A band-filling lower bound for the Hubbard model on the face-centred cubic lattice at n = 1

Spin-½ electrons move on an infinite three-dimensional lattice. The bond vectors, in the lattice basis, are (1,0,0), (0,1,0), (0,0,1), (1,0,−1), (1,−1,0), (0,1,−1). Each site has twelve bonds.

  H = −Σ_bonds t T_ij + Σ_sites U d_i,

with T_ij = Σ_σ (c†_iσ c_jσ + h.c.), n_i = n_i↑ + n_i↓ and d_i = n_i↑ n_i↓. Here t = 1 and U = 4. There is n = 1 electron per site, and e is the ground-state energy per site. How well does Pauli's principle for the Hubbard operators bound e?

Bounds are rounded outwards (lower ones down, upper ones up), and a tiny safety margin can shift even round values. Gaps and percentages come from the printed numbers.

All sites are equivalent, so a ground state averaged over lattice symmetries and spin rotations has ⟨n_iσ⟩ = 1/2. Split c_σ into ξ_σ = c_σ(1 − n_−σ) and η_σ = c_σ n_−σ. Their mean anticommutators are 1/2 and 1/2, with no cross term. On a site Σ_σ η†η = 2d and ξ†η = 0, so for any μ and λ, H − μN is a quadratic form in (ξ, η). Each level ε of the hopping matrix gives it the block [[ε − μ, ε − λ], [ε − λ, ε − μ + 2]]. Since 0 ≤ A†A ≤ {A, A†} for any sum A of these operators, the matching block of occupations lies between 0 and diag(1/2, 1/2). Its least energy f is the sum of the negative eigenvalues of that diagonal matrix times the form's block. They solve E² − τE + D = 0, with τ the product's trace and D its determinant. With both spins,
  e ≥ μ + 2 avg f(ε),
where avg is the mean over the levels.

The band is ε = −2 cos k₁ − 2 cos k₂ − 2 cos k₃ − 2 cos(k₁ − k₃) − 2 cos(k₁ − k₂) − 2 cos(k₂ − k₃). Let w sum the products of t over the walks of j steps from the origin to each site. By j:
    1: 1 on (−1,0,0), (−1,0,1), (−1,1,0), (0,−1,0), (0,−1,1), (0,0,−1), (0,0,1), (0,1,−1), (0,1,0), (1,−1,0), (1,0,−1), (1,0,0). Σw² = 12.
    2: 12 on (0,0,0); 4 on 18 sites; 2 on 24 sites; 1 on 12 sites. Σw² = 540.
    3: 48 on (0,0,0); 45 on 12 sites; 24 on 6 sites; 18 on 24 sites; 12 on 12 sites; 9 on 24 sites; 6 on 8 sites; 3 on 48 sites; 1 on 12 sites. Σw² = 42240.
    4: 540 on (0,0,0); 360 on 12 sites; 288 on 6 sites; 204 on 24 sites; 148 on 12 sites; 96 on 24 sites; 72 on 8 sites; 52 on 48 sites; 36 on 6 sites; 24 on 36 sites; 16 on 24 sites; 12 on 24 sites; 6 on 24 sites; 4 on 48 sites; 1 on 12 sites. Σw² = 4038300.
    5: 4320 on (0,0,0); 3520 on 12 sites; 2640 on 6 sites; 2080 on 24 sites; 1600 on 12 sites; 1240 on 24 sites; 960 on 8 sites; 710 on 48 sites; 480 on 6 sites; 405 on 12 sites; 370 on 24 sites; 280 on 24 sites; 220 on 24 sites; 160 on 24 sites; 115 on 48 sites; 100 on 24 sites; 50 on 48 sites; 40 on 12 sites; 30 on 24 sites; 25 on 24 sites; 20 on 24 sites; 10 on 48 sites; 5 on 48 sites; 1 on 12 sites. Σw² = 423550512.
The moment M_j = avg ε^j is (−1)^j w at the start, and M_2j = Σw². These and longer walks give M_1 = 0, M_2 = 12, M_3 = −48, M_4 = 540, M_5 = −4320, M_6 = 42240, M_7 = −403200 and M_8 = 4038300.

A site's |t| add up to 12, so x = ε/12 lies in [−1, 1], and any polynomial p(x) ≤ f there gives a bound. It suffices that p ≤ 0, p ≤ τ and p² − τp + D ≥ 0, which exact root isolation confirms. The mean of x^j is M_j/12^j.
  μ = 1, λ = 0: τ = ε, D = −0.25, p = −9.983x² + 6x − 0.971, and 1 + 2(−0.971 − 9.983 × 1/12) gives e ≥ −2.6059.
  μ = 2.1, λ = 1.2: τ = ε − 1.1, D = 0.05ε − 0.3075, p = −9.656x⁴ − 17.845x³ − 10.975x² + 9.39x − 1.432, and 2.1 + 2(−1.432 − 10.975 × 1/12 − 17.845 × (−1/36) − 9.656 × 5/192) gives e ≥ −2.1047.
  μ = 2.2, λ = 1.2: τ = ε − 1.2, D = −0.25, p = 11.135x⁶ + 17.147x⁵ − 4.609x⁴ − 20.017x³ − 11.684x² + 9.468x − 1.464, and 2.2 + 2(−1.464 − 11.684 × 1/12 − 20.017 × (−1/36) − 4.609 × 5/192 + 17.147 × (−5/288) + 11.135 × 55/3888) gives e ≥ −2.0837.
For the last, with each entry rounded from its exact value:
ε | τ | D | roots | f | p
−12 | −13.200 | −0.250 | −13.219, 0.019 | −13.219 | −13.220
−9 | −10.200 | −0.250 | −10.224, 0.024 | −10.224 | −10.238
−6 | −7.200 | −0.250 | −7.235, 0.035 | −7.235 | −7.267
−3 | −4.200 | −0.250 | −4.259, 0.059 | −4.259 | −4.281
0 | −1.200 | −0.250 | −1.381, 0.181 | −1.381 | −1.464
3 | 1.800 | −0.250 | −0.130, 1.930 | −0.130 | −0.139
6 | 4.800 | −0.250 | −0.052, 4.852 | −0.052 | −1.731
9 | 7.800 | −0.250 | −0.032, 7.832 | −0.032 | −4.787
12 | 10.800 | −0.250 | −0.023, 10.823 | −0.023 | −0.024

Upper bounds come from trial states. Uncorrelated sites, filled at random so as to minimize just the on-site terms, have energy 0. A Hartree–Fock state with no appreciable local spins and about equal densities on all sites gives e ≤ −1.6132. Separate rods holding 13/24 of the bonds, in matrix-product states of bond dimension 50, give e ≤ −1.0240. A gap is the distance from a lower bound to −1.6132, relative to the energy 1.6132 gained over the uncorrelated sites.

Higher degrees use longer walks:
highest degree allowed | μ | λ | lower bound | gap | seconds
2 | 1 | 0 | −2.6059 | 62% | 0.2
4 | 2.1 | 1.2 | −2.1047 | 30% | 0.2
6 | 2.2 | 1.2 | −2.0837 | 29% | 0.3
8 | 1.86 | 0.91 | −2.0110 | 25% | 0.4
12 | 1.78 | 0.84 | −1.9591 | 21% | 0.5
16 | 1.84 | 0.88 | −1.9468 | 21% | 0.8
24 | 1.77 | 0.83 | −1.9357 | 20% | 1

Bounding the two parts of H separately gives −2.6535 for the free band (at degree 24) and 0 for the on-site term, a gap of 64%. The table's last row closes 69% of that. With λ = μ, so that no multiple of ξ†η = 0 is added to H − μ Σ c†c, degree 24 gives −2.2618 in place of −1.9357.

Anderson's bound instead spreads one cell of H − μN over equivalent terms of an operator h on the sites 001 010 011 100 101 110, numbered from 1, and takes its lowest level over all particle numbers. Sites are named by position, so 100 is the site at (1,0,0). The best weights, at μ = 2.6, round to
  h = −6(T_12 + T_13 + T_14 + T_15 + T_23 + T_24 + T_26 + T_35 + T_36 + T_45 + T_46 + T_56)/12 + 4(d_1 + d_2 + d_3 + d_4 + d_5 + d_6)/6 − 2.6(n_1 + n_2 + n_3 + n_4 + n_5 + n_6)/6.
With 0, 1, 2, … electrons the lowest levels are about 0.00, −2.43, −4.77, −5.10, −5.44, −5.771, −5.782, −5.771, −5.762, −4.72, −3.67, −2.43, −1.20. The proved minimum gives e ≥ −5.7816 + 2.6 = −3.1816.
Below, n varies, and new upper bounds are from mean-field states.
n | separate parts | degree 24 | cluster | upper bound
1/4 | −1.8040 | −1.7660 | −2.9506 | −1.7247
1/2 | −2.5480 | −2.3876 | −3.8053 | −2.2706
3/4 | −2.7601 | −2.3852 | −3.6571 | −2.1576
1 | −2.6535 | −1.9357 | −3.1816 | −1.6132
The cluster never beats the degree-24 bound here.

Result: −1.9357 ≤ e ≤ −1.6132, a gap of 20%. The lower bound comes from band filling at degree 24, by a separate certificate that is not shown.